Two electrons on a sphere, between two solvable couplings

Two electrons on the surface of a sphere in ℝ³ have H = −½(∇₁² + ∇₂²) + V, with V = 15/r along the chord r, for unit radius. For a radius of 15 bohr the energy is E/225 hartree. E is the lowest level of symmetry ¹S, whose states are functions of r alone.

Bounds are rounded outwards (lower ones down, upper ones up), and λ's fraction of the way between the solvable couplings is rounded down. Relative errors come from the printed numbers.

Write the state as f(r) times the free state with orbital momenta 0 and 0. On f, H = K + V, and means ⟨…⟩ have the weight r on [0, 2]. Here Krᵏ = ¼k(k + 2) rᵏ − k² rᵏ⁻². With V = λ/r and ε = E, f = Σcₖrᵏ needs k²cₖ = λcₖ₋₁ + [¼(k − 2)k − ε]cₖ₋₂, with c₀ = 1.

To end at degree 5 the series needs ε = 35/4, and then c₁ = λ, c₂ = −35/16 + (1/4)λ², c₃ = −(163/144)λ + (1/36)λ³, c₄ = 945/1024 − (203/1152)λ² + (1/576)λ⁴, c₅ = (12133/46080)λ − (121/9600)λ³ + (1/14400)λ⁵ and c₆ = −1155/16384 + (34463/1658880)λ² − (1001/2073600)λ⁴ + (1/518400)λ⁶. The largest zero of c₆, λ ≈ 14.01242, gives the nodeless ground state f ≈ 1 + 14.01r + 46.90r² + 60.56r³ + 33.25r⁴ + 6.526r⁵.

To end at degree 6 the series needs ε = 12, and then c₁ = λ, c₂ = −3 + (1/4)λ², c₃ = −(19/12)λ + (1/36)λ³, c₄ = 15/8 − (49/192)λ² + (1/576)λ⁴, c₅ = (239/400)λ − (31/1600)λ³ + (1/14400)λ⁵, c₆ = −5/16 + (1703/28800)λ² − (143/172800)λ⁴ + (1/518400)λ⁶ and c₇ = −(3607/78400)λ + (7033/2822400)λ³ − (13/604800)λ⁵ + (1/25401600)λ⁷. The largest zero of c₇, λ ≈ 19.80436, gives likewise f ≈ 1 + 19.80r + 95.05r² + 184.4r³ + 168.8r⁴ + 72.90r⁵ + 11.96r⁶.

ε(λ) is concave, being a minimum of linear functions, and λ = 15 lies at least 0.17050 of the way from 14.01242 to 19.80436, so ε ≥ 35/4 + 0.17050 × 13/4 ≥ 9.3041. The two exact states, used as trial states, give the tangents 35/4 + 0.98758 × 0.566924 ≤ 9.3099 and 12 − 4.80436 × 0.556251 ≤ 9.3276, whose slopes are their means of 1/r.

At λ = 15 itself, take ε = 9.28, the best from a scan, and stop at degree 6, working with exact coefficients and rounding only for display:
f ≈ 1 + 15r + 53.93r² + (227/3)r³ + 46.39935r⁴ + 11.102r⁵ + 0.39840r⁶
(K + V − 9.28)f ≈ 0.09181r⁵ + 1.084r⁶.
Both are positive, so Barta gives ε ≥ 9.28.
With 9.41 and degree 5:
f ≈ 1 + 15r + 53.8975r² + (3619/48)r³ + 45.722r⁴ + 10.364r⁵
(K + V − 9.41)f ≈ −0.4565r⁴ − 6.840r⁵.
Their signs differ everywhere, so the mean energy is lower and ε ≤ 9.41.

⟨Krᵏ⟩ = 0 and ⟨r⟩ = 4/3 give ⟨r²⟩ = 2, ⟨r³⟩ = 16/5, ⟨r⁴⟩ = 16/3, ⟨r⁵⟩ = 64/7, ⟨r⁶⟩ = 16, ⟨r⁷⟩ = 256/9 and ⟨r⁸⟩ = 256/5, and so on. So Barta's unrounded f has ⟨f²⟩ ≈ 863382, mean 9.28 + 0.02875984 and variance 4.300×10⁻⁵. The series ends at degree 6 with one change of sign at λ ≈ 11.45, where the second level is therefore at least 12, and it rises with λ, so Temple subtracts 4.300×10⁻⁵/(12 − 9.30875984).

Against the estimate ε ≈ 9.30875158 from 14 powers:
method | ε | relative error
chord | ≥ 9.3041 | 0.050%
series of degree 6 | ≥ 9.28 | 0.31%
Temple | ≥ 9.3087438 | 8.4×10⁻⁵%
better tangent | ≤ 9.3099 | 0.012%
series of degree 5 | ≤ 9.41 | 1.1%
mean of Barta's f | ≤ 9.3087599 | 8.9×10⁻⁵%
Hence 9.3087438 ≤ E ≤ 9.3087599.